A ring of 22 squares around 1/4 of a flux quantum

· · A B C D
E F G H I J
K ○ ○ L M ·
N O P Q R ·
S T U V · ·

A flux f = 1/4 threads the hole ○, and the lettered unit squares are field-free, with Neumann walls. Bound the lowest eigenvalue λ₁ of the continuum magnetic Laplacian.

Bounds, including those on the difference between two levels, are rounded outwards (lower ones down, upper ones up). Gaps and that difference come from the printed bounds.

For an upper bound, let ψ have constant modulus, and let its phase change only across the strips from the hole to the outside: F and K of length 1; AG, LM, OT and PU of length 2. They add like resistors, to Σ1/length = 4, so λ₁ ≤ (π/2)²/(22×4) ≤ 0.0281.

From below, split ψ into its means on the squares and a remainder, which costs at least π². That gives 1/λ₁ ≤ 1/a + 1/π², where a is the lowest level of the squares' graph Laplacian, with the phase π/2 on NO and ST. Less 0.0137, that matrix has these Gaussian pivots:

square | neighbours | diagonal | pivot
A | B G | 1.9863 | 1.986
B | A C H | 2.9863 | 2.483
C | B D I | 2.9863 | 2.584
D | C J | 1.9863 | 1.599
E | F K | 1.9863 | 1.986
F | E G | 1.9863 | 1.483
G | A F H | 2.9863 | 1.687
H | B G I L | 3.9863 | 2.591
I | C H J M | 3.9863 | 2.882
J | D I | 1.9863 | 0.757
K | E N | 1.9863 | 1.202
L | H M Q | 2.9863 | 2.399
M | I L R | 2.9863 | 1.602
N | K O S | 2.9863 | 2.133
O | N P T | 2.9863 | 2.517
P | O Q U | 2.9863 | 2.589
Q | L P R V | 3.9863 | 2.980
R | M Q | 1.9863 | 0.740
S | N T | 1.9863 | 1.403
T | O S U | 2.9863 | 1.441
U | P T V | 2.9863 | 1.383
V | Q U | 1.9863 | 0.00057

All 22 are positive, so a > 0.0137 and λ₁ ≥ 0.0136. On Crouzeix–Raviart triangles of diameter h:

h | edges | Liu's bound | linear Ritz | gap/Ritz | time
1 | 146 | 0.0149 | 0.0185 | 19% | 10 ms
1/2 | 556 | 0.0158 | 0.0173 | 8.7% | 30 ms
1/4 | 2168 | 0.01621 | 0.01679 | 3.5% | 60 ms
1/8 | 8560 | 0.01638 | 0.01661 | 1.4% | 0.4 s

Given Liu's bound on a higher level, Lehmann–Goerisch with quartic elements encloses two.

f | graph bound | given | λ₁ | λ₂ | strips' bound
1/10 | 0.00226 | λ₃ ≥ 0.403 | 0.002733 to 0.002734 | 0.1970 to 0.1971 | π²/2200 ≤ 0.00449
1/5 | 0.00892 | λ₃ ≥ 0.426 | 0.01073 to 0.01074 | 0.1736 to 0.1737 | π²/550 ≤ 0.0180
1/4 | 0.0136 | λ₃ ≥ 0.439 | 0.01649 to 0.01650 | 0.1597 to 0.1598 | π²/352 ≤ 0.0281
3/10 | 0.0191 | λ₃ ≥ 0.451 | 0.02318 to 0.02319 | 0.1456 to 0.1457 | 9π²/2200 ≤ 0.0404
2/5 | 0.0310 | λ₃ ≥ 0.47 | 0.03756 to 0.03758 | 0.1204 to 0.1205 | 2π²/275 ≤ 0.0718
9/20 | 0.0356 | λ₃ ≥ 0.475 | 0.04326 to 0.04327 | 0.1119 to 0.1120 | 81π²/8800 ≤ 0.0909
1/2 | 0.0375 | λ₃ ≥ 0.477 | 0.04555 to 0.04556 | 0.1087 to 0.1088 | π²/88 ≤ 0.113

At f = 1/2 they avoid crossing by 0.0631 to 0.0633, and the lower quartic state has these probabilities, in percent and uncertified:

  ·   · 4.7 5.9 7.0 7.6
0.2 1.4 3.9 5.8 6.9 7.5
0.3   ○   ○ 6.0 6.6   ·
1.6 2.8 4.4 5.6 6.3   ·
2.5 3.3 4.4 5.3   ·   ·